16 bosons with Coulomb and linear forces in 3D

In the 3D continuum (ħ = 1), 16 bosons have H = Σ pᵢ²/2 + Σ (−1/rᵢⱼ + rᵢⱼ/10), with 120 pairs. Bound the lowest energy E at zero total momentum.

Final and intermediate bounds are rounded outwards (lower ones down, upper ones up), with their coefficients rounded in the safe direction. Gaps come from the printed numbers.

1. Hall and Post's identity. At zero total momentum Σ pᵢ² = Σ (pᵢ − pⱼ)²/16, so H is 1/8 of a sum over pairs of h = −∇² − 8/r + 0.8r.

2. A Coulomb envelope. Positive powers of r are convex in 1/r, so they lie above their tangents, and −∇² − g/r ≥ −g²/(2ℓ + 2)² at angular momentum ℓ.
Touching at r = 0.2, h ≥ −∇² + 0.32 − 8.032/r ≥ 0.32 − 8.032²/4 ≥ −15.81.
So E ≥ 15(−15.81) ≥ −237.2.

3. Local energies. If φu > 0 and Q = r(h − ε)(φu)/φ ≥ 0, then h ≥ ε at that angular momentum, by Barta's inequality. The polynomial u is the series solution of Q = 0, cut off and rounded down.
ε = −15.74, φ = exp(−4.3r): Q = −ru″ − (2 − 8.6r)u′ + (0.6 − 2.75r + 0.8r²)u.
Then u = 1 + 0.3r gives Q ≥ 0.01r − 0.025r² + 0.24r³ ≥ 0, as 0.025² ≤ 4·0.01·0.24.
Hence E ≥ 15(−15.74) = −236.1.

4. A trial state. With all 16 in exp(−r²/2), the relative motion has the oscillator energy 45/2, half of it kinetic, and Σ⟨1/rᵢⱼ⟩ = 120·√(2/π) ≥ 95.746 and Σ⟨rᵢⱼ⟩ = 120·2√(2/π) ≤ 191.50.

5. The upper bound. Stretching that state by t gives ⟨H⟩ ≤ 45/(4t²) − 95.746/t + 19.15t. At t = 0.23, E ≤ −199.2.

Result: −236.1 ≤ E ≤ −199.2. Relative to the trial state's kinetic energy, (45/4)/0.23² ≈ 213, the gaps are 17.8% (Coulomb envelope) and 17.3% (last polynomial). The pair's numerical solution, which guided each ε, would give −235.5 (uncertified).

Second case. 16 bosons have H = Σ pᵢ²/2 + Σ (−1/rᵢⱼ + rᵢⱼ/4), with 120 pairs.

1. Hall and Post's identity. At zero total momentum Σ pᵢ² = Σ (pᵢ − pⱼ)²/16, so H is 1/8 of a sum over pairs of h = −∇² − 8/r + 2r.

2. A Coulomb envelope.
Touching at r = 0.2, h ≥ −∇² + 0.8 − 8.08/r ≥ 0.8 − 8.08²/4 ≥ −15.53.
So E ≥ 15(−15.53) ≥ −233.0.

3. Local energies.
ε = −15.31, φ = exp(−4.5r): Q = −ru″ − (2 − 9r)u′ + (1 − 4.94r + 2r²)u.
Then u = 1 + 0.5r gives Q ≥ 0.06r − 0.47r² + r³ ≥ 0, as 0.47² ≤ 4·0.06.
Hence E ≥ 15(−15.31) ≥ −229.7.

4. A trial state. As in the last case.

5. The upper bound. Stretching that state by t gives ⟨H⟩ ≤ 45/(4t²) − 95.746/t + 47.875t. At t = 0.23, E ≤ −192.6.

Result: −229.7 ≤ E ≤ −192.6. Relative to the trial state's kinetic energy, (45/4)/0.23² ≈ 213, the gaps are 19.0% (Coulomb envelope) and 17.4% (last polynomial). The pair's numerical solution would give −228.9 (uncertified).

Third case. 16 bosons have H = Σ pᵢ²/2 + Σ (−1/rᵢⱼ + rᵢⱼ), with 120 pairs.

1. Hall and Post's identity. At zero total momentum Σ pᵢ² = Σ (pᵢ − pⱼ)²/16, so H is 1/8 of a sum over pairs of h = −∇² − 8/r + 8r.

2. A Coulomb envelope.
Touching at r = 0.2, h ≥ −∇² + 3.2 − 8.32/r ≥ 3.2 − 8.32²/4 ≥ −14.11.
So E ≥ 15(−14.11) ≥ −211.7.

3. Local energies.
ε = −13.41, φ = exp(−5r): Q = −ru″ − (2 − 10r)u′ + (2 − 11.59r + 8r²)u.
Then u = 1 + r gives Q ≥ 0.41r − 3.59r² + 8r³ ≥ 0, as 3.59² ≤ 4·0.41·8.
ε = −13.26, φ = exp(−5.8r): Q = −ru″ − (2 − 11.6r)u′ + (3.6 − 20.38r + 8r²)u.
Then u = 1 + 1.8r + 1.16r² gives Q ≥ 0.02r + 2.404r² − 9.241r³ + 9.28r⁴ ≥ 0, as 9.241² ≤ 4·2.404·9.28.
The first polynomial gives E ≥ 15(−13.41) ≥ −201.2, and the last E ≥ 15(−13.26) = −198.9.

4. A trial state. As in the last case.

5. The upper bound. Stretching that state by t gives ⟨H⟩ ≤ 45/(4t²) − 95.746/t + 191.5t. At t = 0.215, E ≤ −160.7.

Result: −198.9 ≤ E ≤ −160.7. Relative to the trial state's kinetic energy, (45/4)/0.215² ≈ 243, the gaps are 21.0% (Coulomb envelope), 16.7% (first polynomial) and 15.7% (last polynomial). The pair's numerical solution would give −197.3 (uncertified).